Barta's bound for the Heisenberg model on a ring of 8 with a dangling site on each vertex

For 16 spins 1/2, H = Σ Sᵢ·Sⱼ over 16 bonds: 1–2, 1–8, 1–9, 2–3, 2–10, 3–4, 3–11, 4–5, 4–12, 5–6, 5–13, 6–7, 6–14, 7–8, 7–15, 8–16. Bound the lowest energy E with total Sᶻ = 0, and the step from E to the lowest energy with Sᶻ = 1.

Bounds are rounded outwards (lower ones down, upper ones up) unless marked “about”. Errors and the step's range come from the printed bounds.

Rotating the sublattice {1,3,5,7,10,12,14,16} by π about z (Marshall) makes every exchange element −1/2, so E ≥ min Hψ/ψ for any ψ > 0 on the 12,870 configurations with 8 spins down. By Lieb–Mattis the ground state has spin (8 − 8)/2 = 0, so E is its energy. If a counts antiparallel bonds, ψ = 1 has Hψ/ψ = 4 − a. As a is at most 16 and averages 16×2×8×8/(16×15) = 128/15, −12 ≤ E ≤ −4.533.

Take ψ = tᵃ with t = 1.27. Exchanging an antiparallel bond's spins adds −½t^(the change in a) to the diagonal energy. The worst configuration at each a:
a | configurations | down spins of the worst | Hψ/ψ
16 | 2 | {2,4,6,8,9,11,13,15} | −4 − ½(8t⁻² + 8t⁻⁴) ≥ −8.018
14 | 88 | {3,5,7,8,9,10,12,14} | −3 − ½(5 + 6t⁻² + 3t⁻⁴) ≥ −7.937
12 | 1076 | {3,4,7,8,9,10,13,14} | −2 − ½(12) ≥ −8.000
10 | 3928 | {3…10} | −1 − ½(4t² + 6) ≥ −7.226
8 | 5196 | {1…8} | −½(8t²) ≥ −6.452
6 | 2248 | {1,4…9,12} | 1 − ½(2t⁴ + 4t²) ≥ −4.828
4 | 324 | {1,2,5,6,9,10,13,14} | 2 − ½(4t⁴) ≥ −3.203
2 | 8 | {1,2,3,4,9,10,11,12} | 3 − ½(2t⁴) ≥ 0.398
So E ≥ −8.018.

For comparison, H is the sum of the stars of 1 and 3 bonds around {1,3,5,7,10,12,14,16}, with the minima −(1 + 2)/4 and −(3 + 2)/4, so E ≥ −4×0.75 − 4×1.25 = −8.

The eigenvector certifies −6.87701 ≤ E ≤ −6.87700. Barta's and Rayleigh's bounds, each optimized, with parameters counted after symmetry and errors relative to that upper end:
  tᵃ (1 parameter): −8.001 (16%) and −6.239 (9.3%)
  a factor per bond (2 parameters): −7.236 (5.2%) and −6.612 (3.9%)
  + pairs at distance 2 (4 parameters): −7.154 (4.0%) and −6.650 (3.3%)
  + all pairs (11 parameters, 0.1 s): −7.036 (2.3%) and −6.840 (0.54%)
Rayleigh's best t is about 1.596, and at its unrounded value Barta's bound is about −11.0.

With 7 spins down, such functions give [−6.765, −6.392]. So by them alone the singlet–triplet gap lies between −6.765 + 6.84 = 0.075 and −6.392 + 7.036 = 0.644. That sector's eigenvector certifies [−6.45337, −6.45336], and the two eigenvectors narrow the difference to [0.42363, 0.42365].